Lower bounds from spin-reflection positivity for an 11-site piece of the triangular lattice in the attractive Hubbard model

The sites, with one orbital each, lie on a triangular grid:

       1
 2   3   4       5
   6       7   8   9
    10  11

The 14 nearest-neighbour bonds are 2–3–4, 7–8–9, 10–11, 1–3, 1–4, 2–6, 3–6, 4–7, 5–8, 5–9, 6–10 and 7–11. The Hamiltonian is H = −t Σ hᵢⱼ + U Σ nᵢ↑nᵢ↓, where hᵢⱼ = Σσ (c†ᵢσ cⱼσ + h.c.) hops along a bond. Here t = 1 and U = −4, so energies are in units of t.

E(N) is the lowest energy of this finite lattice model with N electrons. We certify E(4) and its even neighbours.

Bounds are rounded outwards (lower ones down, upper ones up), unless marked ≈. Differences and percentages come from the printed numbers, and errors marked < are rounded up.

Every multiplet of 4 electrons has a state with two of each spin. Its amplitudes form a 55×55 matrix W, indexed by the up and down occupations a and b. H acts as L(W) = TW + WT + D∘W, where T is the one-body operator for two spinless fermions, ∘ multiplies entries and D(a, b) = −4a·b. So D is minus a Gram matrix.

Replacing a Hermitian W by |W| can't raise that term and changes no other, so some lowest state has W₀ ⪰ 0 (Lieb). If W ≻ 0 and L(W) ⪰ eW, then E(4) tr(W₀W) = tr(W₀L(W)) ≥ e tr(W₀W). This matrix form of Barta's bound needs only 55×55 factorizations for 3,025 amplitudes. The one-electron levels are −2.767, −2.210, −1.414, −1.343, −0.105, 0.674, 1 (twice), 1.414, 1.593 and 2.157. W = 1 has L(W) = 2T − 8, so the lowest two give e ≈ 2×(−4.977) − 8 = −17.954. The best determinant found gives −12.20739 and a converged Lanczos vector −13.11624. Errors below are measured from the latter, as shares of the correlation energy between the two, 0.90885.

The matrix exp(−βT) is a number-projected BCS state, and multiplying its entries by exp(−gD), a Gutzwiller factor, keeps it positive. With tr W² = 1 and δ = 10⁻⁷ added to the diagonal, the largest e and the Rayleigh quotient bracket E(4) (a dash is below −100):

β | g = 0 | g = 0.05 | g = 0.1 | g = 0.2 | g = 0.3
0.3 | [−14.3, −11.8] | [−14.7, −11.4] | [−15.1, −11.0] | [−15.8, −10.2] | [−16.4, −9.5]
0.5 | [−22.4, −12.43] | [−13.73, −12.38] | [−14.06, −12.14] | [−14.9, −11.3] | [−15.6, −10.4]
0.7 | [−53, −12.39] | [−19.7, −12.62] | [−13.60, −12.61] | [−14.3, −12.0] | [−15.1, −11.1]
1.5 | [–, −12.0] | [−37, −12.51] | [−19.3, −12.84] | [−14.3, −12.83] | [−14.4, −12.12]
3 | [–, −11.8] | [−44, −12.36] | [−26, −12.74] | [−23.0, −12.90] | [−24, −12.33]
10 | [–, −11.7] | [−75, −12.29] | [−97, −12.67] | [–, −12.87] | [–, −12.33]

The best lower bound here, at β = 0.7 and g = 0.1, errs by 53%, and the best upper bound, at β = 3 and g = 0.2, by 24%. The latter state's own lower bound is worse than that of W = 1. Lanczos vectors grown from W = 1 needn't be positive, so δ is tuned for their lower bounds.

steps | least eigenvalue of W | δ | E(4) ≥ | error | E(4) ≤ | error
4 | −0.01 | 0.1 | −14.00 | 97% | −12.550 | 62%
8 | −0.007 | 0.1 | −14.75 | 180% | −13.051 | 7.2%
12 | −0.002 | 0.01 | −14.48 | 150% | −13.1107 | 0.61%
16 | 2×10⁻⁴ | 0.003 | −13.91 | 87% | −13.11600 | 0.026%
24 | 10⁻⁴ | 3×10⁻⁵ | −13.135 | 2.1% | −13.11624 | <0.002%

After 63 Lanczos steps, W's eigenvalues begin 0.882, 0.237, 0.209, 0.169 and 0.164. With δ = 10⁻⁷ it proves −13.11627 ≤ E(4) ≤ −13.11624, in 0.02 s. Other sectors go the same way.

N | size of W | free electrons | E(N) ≥ | E(N) ≤ | E(N) − E(N − 2)
2 | 11 | −5.534 | −6.8701 | −6.8699 | –
4 | 55 | −9.954 | −13.1163 | −13.1162 | [−6.2464, −6.2461]
6 | 165 | −12.782 | −18.5636 | −18.5635 | [−5.4474, −5.4472]
8 | 330 | −15.468 | −23.7770 | −23.7769 | [−5.2135, −5.2133]

So at N = 4 the next pair costs 0.7987 to 0.7992 more than the last, against 1.592 for free electrons.